Three bosons on a ring with a barrier

Three bosons (ħ = m = 1) move in the continuum on a ring of circumference 16, with −8 ≤ x ≤ 8, in the potential v(x) = 0.5χ[−0.5, 0.5], where χ is 1 on its interval and 0 elsewhere. They have the Rydberg-dressed repulsion w(r) = 2/[1 + r⁶] along the chord r = (16/π)|sin(πΔx/16)|. E is the lowest level without flux. What does a flux Φ of half a quantum do?

Bounds, including those on one-particle levels, are rounded outwards (lower ones down, upper ones up). Gaps come from the printed numbers.

The lowest one-particle levels are:
Φ | orbital | free wavenumber | energy to first order in v | certified at least
0 | 1 | 0 | 0 + 0.031 | 0.013
0 | 2, 3 | ±(1/8)π | 0.077 + 0.031 ± 0.030 | 0.077, 0.125
0 | 4, 5 | ±(1/4)π | 0.308 + 0.031 ± 0.028 | 0.311, 0.367
½ | 1, 2 | ±(1/16)π | 0.019 + 0.031 ± 0.031 | 0.019, 0.054
Dropping w gives E ≥ 3 × 0.013 = 0.039.

A preliminary trial state gives E ≤ 0.25. Bazley's inequality w ≥ P[P(w + c)⁻¹P]⁻¹P − c holds for any projection P and shift c > 0. If P keeps the orbital products with energy under the cutoff 0.25 + 3c, all others stay at or above 0.25, and a finite matrix gives the bound. Projected singly, the pairs in the orbitals (1,1,1), even or odd under exchange, would trade means for harmonic means:
pair | number | ⟨w⟩ | 1/⟨1/(w + 0.1)⟩ − 0.1
(1,1) even | 3 | 0.331 | 0.036
First order is about 0.039 + 3 × 0.331 ≈ 1.032. The cutoff 0.55 keeps 19 states and gives 0.167. The best trial state's main configurations in the first eight orbitals have these uncertified weights.
orbitals | energy | in that matrix's lowest state | in the best trial state
(1,1,1) | 3 × 0.013 = 0.039 | 0.7461 | 0.4255
(1,1,3) | 2 × 0.013 + 0.125 = 0.151 | 0.1279 | 0.1633
(1,2,2) | 0.013 + 2 × 0.077 = 0.167 | 0.0869 | 0.1544
(2,3,4) | 0.077 + 0.125 + 0.311 = 0.513 | 0.0078 | 0.0640
(2,2,5) | 2 × 0.077 + 0.367 = 0.521 | 0.0050 | 0.0403
(3,3,3) | 3 × 0.125 = 0.375 | 0.0059 | 0.0349
(1,3,3) | 0.013 + 2 × 0.125 = 0.263 | 0.0165 | 0.0332
all others | – | 0.0039 | 0.0844

Rayleigh–Ritz gives upper bounds, and gaps are relative to w's effect, 0.208.
c | cutoff | states | lower | upper | gap | time
0.1 | 0.55 | 19 | 0.16 | 0.35 | 91% | 30 ms
0.3 | 1.15 | 55 | 0.227 | 0.254 | 13% | 30 ms
0.7 | 2.35 | 146 | 0.2429 | 0.2479 | 2.4% | 40 ms
1.5 | 4.75 | 395 | 0.2458 | 0.2469 | 0.53% | 80 ms
3 | 9.25 | 1043 | 0.24626 | 0.24685 | 0.28% | 0.51 s
So 0.24626 ≤ E ≤ 0.24685. The trial state has ⟨Σw⟩ ≈ 0.0475 and largest natural occupations 1.943, 0.493, 0.368, 0.112.

The same method encloses the other state.
state | bound without w | main orbitals and weight | lower | upper | minus E
lowest level at Φ = ½ | 0.057 | (1,2,2), 32% | 0.27738 | 0.27794 | [0.03053, 0.03168]
The flux raises the ground state by between 0.03053 and 0.03168.

Other repulsions give:
w | ground state at Φ = 0 | at Φ = ½ | shift
0.2/[1 + r⁶] | [0.10999, 0.11006] | [0.14011, 0.14019] | [0.03005, 0.03020]
0.5/[1 + r⁶] | [0.16466, 0.16488] | [0.19827, 0.19850] | [0.03339, 0.03384]
1/[1 + r⁶] | [0.20911, 0.20954] | [0.24207, 0.24248] | [0.03253, 0.03337]
3/[1 + r⁶] | [0.2637, 0.2652] | [0.2939, 0.2953] | [0.0287, 0.0316]